Quantum bond vibrations in a C₁₄H₁₂ skeleton with two eight-membered rings

In a Su–Schrieffer–Heeger model without Coulomb terms, 14 π electrons in all, each of spin ½, move on 14 carbon atoms, bonded along 1–2–3–4–5–6–7–8–1, 4–14–13–12–11–10–9–5. The one-electron matrix h has −t on each of the 15 bonds, and each t is the coordinate of its own untruncated oscillator, with the potential (t − 1)²/κ and the quantum ω. In units of an unstrained bond's hopping, κ = 0.6 and ω = 0.1. Enclose the ground energy E, counted from the free oscillators' zero-point energy.

Bounds are rounded outwards (lower ones down, upper ones up), and both terms of a bond's energy are rounded so as to lower it. The tables' gaps come from the printed numbers.

At t = 1, det(x + h) = (x³ + x² − 2x − 1)(x³ − x² − 2x + 1)(x⁴ + 2x³ − 3x² − 5x + 1)(x⁴ − 2x³ − 3x² + 5x + 1). The occupied Hückel levels are −2.263, −1.802, −1.596, −1.516, −1.247, −0.445, −0.183, which before rounding give −18.103. A Lewis structure that doubles 1–8, 2–3, 4–14, 5–9, 6–7, 10–11, 12–13, at t = 1.6, gives E ≤ −7·2.6 = −18.2.

At any geometry the electrons' energy is at least −tr|X|, with X = h − μ, and tr|X| ≤ tr(A + XA⁻¹X)/2 for every matrix A > 0. That is quadratic in the t's, so H lies above a set of softened harmonic oscillators. For μ = 0 and a diagonal A, each atom adds −A/2. A bond gains −ct², with c the mean of 1/A on its two atoms, and its ground energy is −c/(1 − κc) + (ω/2)(√(1 − κc) − 1).
A = 2.1, as in McClelland's bound, gives E ≥ −14·1.05 − 15(0.6667 + 0.0078) = −24.8175. Better, take A = 2 on the twelve atoms with two bonds and 2.4 on the two atoms with three bonds:
ten bonds of type 2–2: c = 1/2, 1 − κc = 7/10, energy −0.7143 − 0.0082
four bonds of type 2–3: c = 11/24, 1 − κc = 29/40, energy −0.6322 − 0.0075
one bond of type 3–3: c = 5/12, 1 − κc = 3/4, energy −0.5556 − 0.0067
So E ≥ −(12·2 + 2·2.4)/2 − 10·0.7225 − 4·0.6397 − 1·0.5623 = −24.7461.

From above, relaxing the bonds to t = 1 + κp, with p the bond order, moves the levels to −3.02, −2.49, −2.24, −2.04, −1.72, −0.58, −0.35, at an elastic cost of 3.391. From the unrounded levels, that determinant gives E ≤ −21.480, and mixing in states with one phonon and one electron–hole pair gives E ≤ −21.532 (30 ms). The unrounded levels' HOMO–LUMO gap goes from 0.365 to 0.708. The tables give upper minus lower bound relative to the upper bound's gain over Hückel, here 3.429. The choice A = |X|, with μ at the Fermi level, makes the inequality exact at one geometry. At the relaxed one its diagonal is 1.74, 1.76, 1.70, 2.02, 2.02, 1.70, 1.76, 1.74, 1.70, 1.76, 1.74, 1.74, 1.76, 1.70. The first two rows are worked above, and each later bound is a separate certificate with a full matrix A.
A | E ≥ | gap
a number | −24.8175 | 96%
by number of bonds | −24.7461 | 94%
|X| with every t ≈ 1.36 | no bound: the oscillators are unstable | undefined
|X| at the relaxed geometry | −21.764 | 6.8%
optimized (6 ms) | −21.748 | 6.3%

At the relaxed geometry the comparison potential touches the true one and is convex, so for classical nuclei that geometry is the global minimum (to 10⁻⁶ in energy). The optimized A leaves frequencies of 0.45, 0.45, 0.50, 0.53, 0.54, 0.57, 0.66, 0.68, 0.70, 0.74, 0.80, 0.81, 0.82, 0.84, 0.86 times ω. Against the determinant it loses 0.268, 5.2% of that in the potential's minimum and 94.8% in zero-point energy, while the phonon admixture gains 0.052. Uncertified:
bonds | Hückel p | relaxed t | mean t in the lower bound
1–2, 7–8, 10–11, 12–13 | 0.67 | 1.41 | 1.39
1–8, 11–12 | 0.59 | 1.35 | 1.36
2–3, 6–7, 9–10, 13–14 | 0.59 | 1.36 | 1.37
3–4, 4–14, 5–6, 5–9 | 0.64 | 1.39 | 1.37
4–5 | 0.26 | 1.12 | 1.15

one change | range of relaxed t | E ≥, relaxed A | E ≥, optimized A | E ≤ | gap
ω = 0.03 | as above | −21.566 | −21.564 | −21.497 | 2.0%
ω = 0.3 | as above | −22.331 | −22.215 | −21.618 | 17%
ω = 0.5 | as above | −22.898 | −22.631 | −21.688 | 26%
ω = 1 | as above | −24.316 | −23.548 | −21.823 | 46%
κ = 0.1 | 1.03 to 1.07 | −18.720 | −18.719 | −18.675 | 7.7%
κ = 0.2 | 1.05 to 1.14 | −19.332 | −19.329 | −19.247 | 7.2%
κ = 0.3 | 1.07 to 1.20 | −19.941 | −19.936 | −19.818 | 6.9%
κ = 1.2 | 1.24 to 2.05 | unstable | −25.411 | −25.034 | 5.4%
κ = 1.5 | 1.30 to 2.36 | unstable | −27.310 | −26.896 | 4.7%